Relaxation rate of a facilitated spin chain with a softened constraint

In equilibrium the sites of an infinite chain independently hold 0 or 1, with probabilities 1/2 and 1/2. Site i is redrawn at rate 1 if at least one of the sets {i − 1}, {i + 2} and {i + 1, i + 3} holds only 1's, and at rate 1/10 otherwise. Bound the generator's gap Δ.

All bounds are rounded outwards (lower ones down, upper ones up). The percentage width comes from the printed bounds, as does the percentage after “at least”, which is rounded down.

Minus the generator is H = Σhᵢ, where hᵢ = g(1 − average over site i), and the rate g depends on the context, which is written with a dot for that site. Comparison with independent sites gives Δ ≥ 1/10.

On 2 free sites (in parentheses) between fixed ones, the nonzero blocks of H are
0(00,01,10,11)000 (and 1 more with this spectrum): [[2,−1,−1,0], [−1,2,0,−1], [−1,0,11,−10], [0,−1,−10,11]]/20, characteristic polynomial x(10x − 1)(200x² − 240x + 31), eigenvalues 0, 1/10, (12 − √82)/20, (12 + √82)/20
0(00,01,10,11)010 (and 5 more with this spectrum): [[11,−10,−1,0], [−10,20,0,−10], [−1,0,11,−10], [0,−10,−10,20]]/20, characteristic polynomial x(x − 1)(20x² − 42x + 13), eigenvalues 0, (21 − √181)/20, 1, (21 + √181)/20
0(00,01,10,11)101 (and 7 more with this spectrum): [[2,−1,−1,0], [−1,2,0,−1], [−1,0,2,−1], [0,−1,−1,2]]/2, eigenvalues 0, 1 (×2), 2

On 3 free sites, the slowest blocks of H are
0(000,001,010,011,100,101,110,111)000 (and 1 more with this spectrum): [[3,−1,−1,0,−1,0,0,0], [−1,12,0,−1,0,−10,0,0], [−1,0,12,−10,0,0,−1,0], [0,−1,−10,21,0,0,0,−10], [−1,0,0,0,12,−1,−10,0], [0,−10,0,0,−1,21,0,−10], [0,0,−1,0,−10,0,21,−10], [0,0,0,−10,0,−10,−10,30]]/20, characteristic polynomial x(400x² − 660x + 161)²(400x³ − 1320x² + 1007x − 132), eigenvalues 0, 0.165, (33 − √445)/40 (×2), 0.892, (33 + √445)/40 (×2), …
1(000,001,010,011,100,101,110,111)000 (and 1 more with this spectrum): [[12,−1,−1,0,−10,0,0,0], [−1,12,0,−1,0,−10,0,0], [−1,0,21,−10,0,0,−10,0], [0,−1,−10,21,0,0,0,−10], [−10,0,0,0,21,−1,−10,0], [0,−10,0,0,−1,21,0,−10], [0,0,−10,0,−10,0,30,−10], [0,0,0,−10,0,−10,−10,30]]/20, characteristic polynomial x(x − 1)(10x − 11)(20x² − 42x + 13)(200x³ − 840x² + 931x − 192), eigenvalues 0, 0.266, (21 − √181)/20, 1, 11/10, …

Upper bounds. A test function Σₓe^(ikx)uₓ gives Δ ≤ f/S, its Dirichlet form over its variance, per site. Below, [w] is 1 where the string w occurs and 0 elsewhere. For u = [00000] at k = 0, f sums probability × rate × |change|² over one direction of each move that contributes: 0000(1→0)0000 1/512 × 1/20 × 25; 0000(1→0)0001 1/512 × 1/20 × 16; 0000(1→0)001 1/256 × 1/20 × 9; 0000(1→0)01 1/128 × 1/2 × 4; 0000(1→0)100 1/256 × 1/20 × 1; 0000(1→0)101 1/256 × 1/2 × 1; 0000(1→0)11 1/128 × 1/2 × 1; 1000(1→0)0000 1/512 × 1/20 × 16; 1000(1→0)0001 1/512 × 1/20 × 9; 1000(1→0)001 1/256 × 1/20 × 4; 1000(1→0)01 1/128 × 1/2 × 1; 100(1→0)0000 1/256 × 1/20 × 9; 100(1→0)0001 1/256 × 1/20 × 4; 100(1→0)001 1/128 × 1/20 × 1; 10(1→0)0000 1/128 × 1/20 × 4; 10(1→0)0001 1/128 × 1/20 × 1; 1(1→0)0000 1/64 × 1/2 × 1. S is the Fourier sum of the covariances at all distances. The best few distinct bounds from each length of string, with k the best multiple of π/2 or π/3 for each u:
u | mean | covariance at distance 0, 1, … | k | S | f | Δ ≤
[0] | 1/2 | 1/4 | 0 | 1/4 | 133/640 | 133/160
[00] | 1/4 | 3/16, 1/16 | 0 | 5/16 | 159/640 | 159/200
[01] | 1/4 | 3/16, −1/16 | π | 5/16 | 93/320 | 93/100
[000] | 1/8 | 7/64, 3/64, 1/64 | 0 | 15/64 | 197/1280 | 197/300
[100] | 1/8 | 7/64, −1/64, −1/64 | π/3 | 7/64 | 139/1280 | 139/140
[0000] | 1/16 | 15/256, 7/256, 3/256, 1/256 | 0 | 37/256 | 219/2560 | 219/370
[00000] | 1/32 | 31/1024, 15/1024, 7/1024, 3/1024, … | 0 | 83/1024 | 121/2560 | 242/415
[000000] | 1/64 | 63/4096, 31/4096, 15/4096, 7/4096, … | 0 | 177/4096 | 531/20480 | 3/5
Optimizing u on 2, 3, 7, 9 sites (2, 4, 64, 256 parameters, 0.5 s) gives Δ ≤ 0.767, 0.638, 0.484, 0.477 at k = 0.

Lower bounds. Let εₘ be the least nonzero level of m consecutive terms with the worst fixed boundary. Terms more than 3 apart commute, so their products are ≥ 0, and ‖h‖ ≤ 1. Squaring the block and adding its translates, as Knabe did, then gives Δ ≥ (mεₘ − 3²)/(m − 3), which no length below makes positive. More flexibly, a semidefinite program makes Σᵢⱼhᵢhⱼ/(m − |i − j|) − γΣhᵢ/m + Y⊗1 − 1⊗Y ≥ 0 on the block, where Y acts on the excited states of m − 1 terms, within each class of strings that they connect. Over all translates Y cancels and only distant products are missing, so H² ≥ γH and Δ ≥ γ.
m | largest matrix | εₘ ≥ | that boundary | unknowns in Y | γ | seconds
4 | 16 | 0.1973 | 0…000 | 448 | 0.315 | 0.1
5 | 32 | 0.2221 | 0…000 | 1920 | 0.388 | 2
6 | 64 | 0.2322 | 0…000 | 7936 | 0.436 | 59
7 | 128 | 0.2343 | 0…000 | – | not run | 0.1
8 | 256 | 0.2346 | 0…000 | – | not run | 0.5

What mattered at m = 5. Each version of that inequality is limited by a worst block state (uncertified), whose products at distance 0, 1, … add up to about the best γ, in units of its energy. With Y = 0 it has 67, 4, 21, 8, <1% of its energy on successive terms, whereas Y forces equal shares.
version | % of its energy in the leading contexts | products by distance | γ
Y = 0 | 0·101: 20, 0·010: 14, 0·011: 13, 0·110: 13, the rest: 40 | 0.836, −0.068, −0.348, −0.247, 0.004 | 0.176
no products beyond distance 3 | 0·000: 80, 0·010: 6, 1·000: 5, 0·011: 3, the rest: 6 | 0.259, −0.0004, −0.027, 0.086 | 0.317
full | 0·000: 62, 0·010: 12, 1·000: 7, 0·011: 7, the rest: 12 | 0.401, −0.041, −0.111, 0.078, 0.062 | 0.388

So 0.436 ≤ Δ ≤ 0.477, a width of 8.6% of the upper bound. The level ε₈ ≤ 0.2347, with ≈0, <1, <1, 2, 6, 17, 33, 42% of its energy on successive terms (averaged over its degenerate states), lies at least 46% below Δ: the ends put it inside the bulk gap.